Is there a gap in a qubit chain with the moves 010 ↔ 100 and 101 ↔ 110?

Each site of an infinite chain has the states |0⟩, |1⟩, and H = Σhᵢ, where hᵢ acts on 3 consecutive sites as P₁ + P₂ + (1/2)P₃, with orthogonal projectors on
P₁: 2|010⟩ − |100⟩
P₂: |101⟩ − |110⟩
P₃: the span of |001⟩, |011⟩, |111⟩
Bound Δ, the infimum of the positive spectrum over all finite defects and domain walls between zero-energy states.

All bounds are rounded outwards (lower ones down, upper ones up). The percentage width comes from the printed bounds, as does the percentage after “at least”, which is rounded down.

The moves conserve the count N(1). Up to period 3, the repeating pattern on which no term acts is 0.

Upper bounds. H maps a finite defect in such patterns only to other shapes and positions of it, and any positive level among these is at least Δ (z is the Bloch phase per step, tried at ±1). A search of hundreds of defects for low levels gave this example:
- …000 1 000… only hops, in steps of 1. On it 10H = 15 − 4z − 4z⁻¹. At z = 1 this is 7/10.

On 4 sites, h₁+h₂ splits the strings on which it acts into connected classes:
0001: 1/2
0010 0100 1000: [[13,−4,0], [−4,10,−4], [0,−4,2]]/10, characteristic polynomial 50x³ − 125x² + 72x − 1, eigenvalues 0.0142, 0.869, 1.62
0011 (and 2 more with this spectrum): 1
0101 0110 1001: [[13,−5,−4], [−5,10,0], [−4,0,7]]/10, characteristic polynomial 40x³ − 120x² + 100x − 23, eigenvalues 0.385, 0.842, 1.77
1010 1100: [[13,−9], [−9,7]]/10, characteristic polynomial 10x² − 20x + 1, eigenvalues (10 − 3√10)/10, (10 + 3√10)/10
1011 1101 1110: [[2,−1,0], [−1,2,−1], [0,−1,2]]/2, characteristic polynomial (x − 1)(2x² − 4x + 1), eigenvalues (2 − √2)/2, 1, (2 + √2)/2

On 5 sites, h₁+h₂+h₃ has these lowest classes:
00001: 1/2
00010 00100 01000 10000: [[13,−4,0,0], [−4,15,−4,0], [0,−4,10,−4], [0,0,−4,2]]/10, characteristic polynomial 100x⁴ − 400x³ + 503x² − 202x + 3, eigenvalues 0.0154, 0.813, 1.23, 1.94
00101 00110 01001 10001: [[18,−5,−4,0], [−5,15,0,0], [−4,0,15,−4], [0,0,−4,7]]/10, characteristic polynomial 400x⁴ − 2200x³ + 4176x² − 3190x + 805, eigenvalues 0.509, 1.06, 1.61, 2.32
01010 01100 10010 10100 11000: [[21,−9,−4,0,0], [−9,12,0,0,0], [−4,0,15,−4,0], [0,0,−4,15,−9], [0,0,0,−9,7]]/10, characteristic polynomial 5000x⁵ − 35000x⁴ + 85700x³ − 85925x² + 30687x − 1890, eigenvalues 0.0769, 0.593, 1.36, 2.21, …
10101 10110 11001 11010 11100: [[18,−5,−9,0,0], [−5,15,0,−5,0], [−9,0,12,0,0], [0,−5,0,18,−9], [0,0,0,−9,12]]/10, characteristic polynomial (20x² − 60x + 27)(40x³ − 180x² + 214x − 57), eigenvalues 0.375, (15 − 3√10)/10, 1.39, (15 + 3√10)/10, …
10111 11011 11101 11110: [[3,−1,0,0], [−1,3,−1,0], [0,−1,3,−1], [0,0,−1,3]]/2, characteristic polynomial (4x² − 10x + 5)(4x² − 14x + 11), eigenvalues (5 − √5)/4, (7 − √5)/4, (5 + √5)/4, (7 + √5)/4

A short certificate, checked exactly, is M = 0.15{h₂,h₃} + 0.85{h₃,h₄} + 0.25{h₁,h₃} + 0.75{h₂,h₄} + {h₁,h₄} + ΣᵢΣ_P aᵢ(P) g(P) Pᵢ ≥ 0, where h = Σg(P) P:
projector | g | a₁, a₂, a₃, a₄ | g − Σa
P₁ | 1 | 0.01, 0.05, 0.4, −0.11 | 0.65
P₂ | 1 | 0.1, 0.5, 0.3, −0.55 | 0.65
P₃ | 1/2 | 0.02, 0.3, −0.49, 0.02 | 0.65
The anticommutators have total weight 1 at each distance up to 3, as in H², and farther terms commute and have products ≥ 0. So the translates of M add up to at most H² − 0.65H, and Δ ≥ 0.65.

Lower bounds. Let εₘ be the least nonzero level of m consecutive terms with open ends. Terms more than 2 apart commute, so their products are ≥ 0, and ‖h‖ ≤ 1. Squaring the block and adding its translates, as Knabe did, then gives Δ ≥ (mεₘ − 2²)/(m − 2), which no length below makes positive. More flexibly, a semidefinite program makes Σᵢⱼhᵢhⱼ/(m − |i − j|) − γΣhᵢ/m + Y⊗1 − 1⊗Y ≥ 0 on the block, where Y acts on the excited states of m − 1 terms, within each class of strings that they connect. Over all translates Y cancels and only distant products are missing, so H² ≥ γH and Δ ≥ γ.
m | largest matrix | εₘ ≥ | in the class of | unknowns in Y | γ | seconds
3 | 5 | 0.0154 | 00010 | 25 | 0.699999 | 0.05
4 | 9 | 0.0155 | 000010 | – | not run | 0.01
5 | 14 | 0.0155 | 0000010 | – | not run | 0.02
6 | 28 | 0.0155 | 00000010 | – | not run | 0.03
7 | 48 | 0.0155 | 000000010 | – | not run | 0.04
8 | 90 | 0.0155 | 0000000010 | – | not run | 0.08
9 | 165 | 0.0155 | 00000000010 | – | not run | 0.2

What mattered at m = 3. Each version of that inequality is limited by a worst block state (uncertified), whose products at distance 0, 1, … add up to about the best γ, in units of its energy. With Y = 0 it has 48, 30, 22% of its energy on successive terms, whereas Y forces equal shares.
version | % of its energy in the leading parts of h | products by distance | γ
Y = 0 | P₁: 45, P₂: 45, P₃: 10 | 0.949, −0.826, −0.833 | none
full | P₃: 71, P₁: 29 | 0.643, 0.343, −0.286 | 0.699999

So 0.699999 ≤ Δ ≤ 7/10, a width of under 0.001% of the upper bound. The level ε₉ ≤ 0.0156, with 54, 42, 4, <1, ≈0, ≈0, ≈0, ≈0, ≈0% of its energy on successive terms, lies at least 97% below Δ: the ends put it inside the bulk gap.